Quantum free energy of scalar vibrations on the quartz net at T = 1/10

The infinite quartz net has sites A, B and C in each cell (r₁,r₂,r₃). The bonds are A–B, A–B(−1,0,0), A–C(−1,0,−1), A–C(0,−1,−1), B–C, B–C(0,−1,0) and their translates, where a bare letter means cell 0. Each site has one displacement u, with mass 4 on A and 1 on B, C. Bonds have energy ½κ(u − u′)², with κ = 1 on every bond. With ħ and Boltzmann's constant 1, bound W, the excess of the quantum over the classical free energy per mode.

Bounds are rounded outwards (lower ones down, upper ones up), and the gaps between them come from the printed numbers.

W is the mean of g = T ln(sinh y/y), y = 5√x, over the eigenvalues x = ω² of D, the matrix of force constants with each row divided by the mass of its site. As a sum of T ln(1 + x/ν²) over Matsubara frequencies ν, g(x) has derivatives of alternating sign. The absolute entries of D map the site weights (1, 4, 4) to (5, 26, 26), at most 13/2 times as much, so x ≤ 13/2.

Site A has four springs to mass 1, so Dᵢᵢ = 1 and (D²)ᵢᵢ = 1² + 4×1/4 = 2.
Each of the two sites B and C has two springs to mass 4 and two springs to mass 1, so Dᵢᵢ = 4 and (D²)ᵢᵢ = 4² + 2×1/4 + 2×1 = 37/2.

For k = 0, 1, …, the moments mₖ = ⟨xᵏ⟩ begin 1, 3, 13, 64, 669/2, 7247/4, 10046, 56619. The means of (13/2 − x)xᵏ begin 7/2, 13/2, 41/2, 163/2, 725/2, 13843/8.

A Gauss, Radau or Lobatto rule replaces the spectrum by a few weighted nodes with the same moments up to order K, fixing none, one or both ends of x's range as nodes. The others are the roots of a polynomial that is orthogonal under the weight which vanishes at those ends. The rule integrates a Hermite interpolant of g, whose remainder has one sign, so rules with a node at 0 give lower bounds and the others upper bounds.
K = 1: Lobatto gives (7/13) g(0) + (6/13) g(13/2), so W ≥ 0.438.
   Gauss gives g(3), so W ≤ 0.581.
K = 2: Radau gives (4/13) g(0) + (9/13) g(13/3), so W ≥ 0.510.
   Radau gives (49/65) g(13/7) + (16/65) g(13/2) ≈ 0.317 + 0.234, so W ≤ 0.551.
K = 3: Lobatto gives (118/533) g(0) + 0.6159 g(41/13) + (184/1131) g(13/2) ≈ 0 + 0.3697 + 0.1547, so W ≥ 0.524.
   Gauss, from the roots of 4x² − 25x + 23, gives 0.5312 g((25 − √257)/8) + 0.4688 g((25 + √257)/8) ≈ 0.156 + 0.385, so W ≤ 0.541.
K = 4: Radau, from the roots of 46x² − 343x + 505, gives (74/505) g(0) + 0.479954 g(2.019) + 0.373511 g(5.4375) ≈ 0 + 0.21361 + 0.31786, so W ≥ 0.5314.
   Radau, from the roots of 59x² − 304x + 219, gives 0.4412 g(0.8659) + 0.4582 g(4.287) + (296/2943) g(13/2) ≈ 0.1069 + 0.3355 + 0.0956, so W ≤ 0.5380.
K = 5: Lobatto, from the roots of 73x² − 457x + 526, gives (367/3419) g(0) + 0.42301 g(1.5201) + 0.39534 g(4.7402) + 0.07431 g(13/2) ≈ 0 + 0.15451 + 0.30858 + 0.07066, so W ≥ 0.5337.
   Gauss, from the roots of 74x³ − 713x² + 1820x − 927, gives 0.3602 g(0.6756) + 0.3642 g(3.244) + 0.27560 g(5.7154) ≈ 0.07215 + 0.22269 + 0.24196, so W ≤ 0.5368.
K = 6: Radau, from the roots of 2472x³ − 25622x² + 74249x − 50771, gives 0.05716 g(0) + 0.356808 g(0.989287) + 0.338473 g(3.58570) + 0.247561 g(5.78990) ≈ 0 + 0.095478 + 0.220918 + 0.219103, so W ≥ 0.5354.
   Radau, from the roots of 2936x³ − 25975x² + 60288x − 28191, gives 0.3344 g(0.6231) + 0.3294 g(2.888) + 0.29615 g(5.3362) + 0.04001 g(13/2) ≈ 0.0629 + 0.1866 + 0.2491 + 0.0380, so W ≤ 0.5366.

Gaps are relative to the last row's midpoint, W ≈ 0.536, and some odd K are skipped.
K | W ≥ | W ≤ | gap/W
6 | 0.5354 | 0.5366 | 0.22%
7 | 0.53596 | 0.53646 | 0.093%
8 | 0.53620 | 0.53641 | 0.039%
10 | 0.536286 | 0.536347 | 0.011%
12 | 0.536308 | 0.536327 | 0.0035%
14 | 0.5363178 | 0.5363227 | 0.00091%
16 | 0.5363197 | 0.5363214 | 0.00032%
These rules and 16 exact moments took 0.1 s. The Wigner–Kirkwood series begins 5/4 − 325/72 + 20000/567 − 696875/2016 ≈ −313.7, with growing terms. At K = 8, knowing only x ≤ 13 gives W ≤ 0.53644, and having no ceiling W ≤ 0.53646, which multiply the gap by 1.1 and 1.2.

Doubling the mass of every B changes the moments to 1, 7/3, 49/6, 403/12, 7063/48, …, and K = 16 then gives 0.4533235 ≤ W′ ≤ 0.4533242. The reduced isotopic partition-function ratio r per B has ln r = 3(W − W′)/T, so 2.489865 ≤ ln r ≤ 2.489937, where Bigeleisen and Mayer's first-order formula gives 8.33.